Particular solutions in a notched hexagon

The vertices are A(1, 0), B(6, 0), C(7, 2), D(3, 3), E(4, 1) and F(0, 1), anticlockwise. Enclose the lowest eigenvalues of the continuum −∇² with hard walls.

Bounds are rounded outwards (lower ones down, upper ones up), and the relative error ε is rounded up.

In polar coordinates about a corner, with θ = 0 on the next side and continuous across the polygon, write [ν] = J_ν(1.72r) sin νθ. If ν is a multiple of 180°/angle, this vanishes on both adjacent sides. The sum u of the terms below solves −∇²u = 1.72²u exactly, and is fitted to be small on the walls. Every fit starts from an accurate finite-element estimate of the level.

corner | angle | terms | r, θ at (5.2, 1.2) | value there
A | 135° | 0.55[4/3] + 0.84[8/3] + 1.64[4] | 4.368, 15.9° | −0.138
B | 116.57° | 1.39[1.544] + 1.55[3.088] − 1.8[4.633] | 1.442, 60.3° | 0.747
C | 77.47° | −0.36[2.323] | 1.970, 38.0° | −0.168
D | 49.40° | −1.23[3.644] | 2.843, 24.1° | −0.505
E | 296.57° | 0.89[0.607] − 1.03[1.214] − 0.03[1.821] + 0.89[2.428] − 0.39[3.642] + 0.76[4.249] | 1.217, 189.5° | 1.119
F | 45° | −1.43[4] | 5.204, 47.2° | −0.057

side | u at its midpoint, corner by corner | proved bound on its size along the side
AB | 0.106 + 0.437 − 0.160 − 0.410 = −0.027 | 0.051
BC | −0.226 − 0.066 + 0.310 = 0.018 | 0.035
CD | −0.329 + 0.627 + 0.062 − 0.347 = 0.013 | 0.034
DE | 0.260 − 0.716 + 0.028 + 0.410 = −0.018 | 0.022
EF | 0.456 − 0.396 + 0.007 − 0.093 = −0.026 | 0.043
FA | 0.2606 − 0.0424 − 0.3439 + 0.1165 = −0.0092 | 0.020

On the disc of radius 1.2 about (5.2, 1.2), the angular mean of u is 0.998 J₀(1.72r), whose square integrates to 0.998²π×1.2²(J₀² + J₁²), with J₀ = 0.187 and J₁ = 0.572 at the rim. So ‖u‖ ≥ 1.27. Then ε = (wall maximum)√area/‖u‖ ≤ 0.051√10.5/1.27 ≤ 0.14, and Moler–Payne puts a level between 1.72²/(1 ± ε), in [2.59, 3.44]. It is λ₁, since finite elements prove λ₂ ≥ 6.70. Longer sums, with the wavenumber refitted, give:

terms | relative error ε | lower | upper | time
24 | 0.024 | 2.95 | 3.10 | 0.3 s
32 | 0.0067 | 3.004 | 3.045 | 0.3 s
40 | 0.0029 | 3.015 | 3.034 | 0.4 s
48 | 0.0015 | 3.0199 | 3.0290 | 0.7 s

With one corner left out and all 40 terms placed at the others, ε is useless without E (ν = 0.607), 0.022 without B (ν = 1.544), 0.0029 without A (ν = 4/3), 0.0023 without D (ν = 3.644), 0.0021 without C (ν = 2.323) and 0.0019 without F (ν = 4).

Higher levels are enclosed in the same way, and numbered by finite-element bounds on their neighbours.

level | the one before ≤ | the next ≥ | ε, 48 terms | enclosure
2 | 3.03 | 7.46 | 0.0022 | 6.809 to 6.840
3 | 6.83 | 10.1 | 0.0018 | 7.603 to 7.631
4 | 7.62 | 11.0 | 0.0018 | 10.398 to 10.436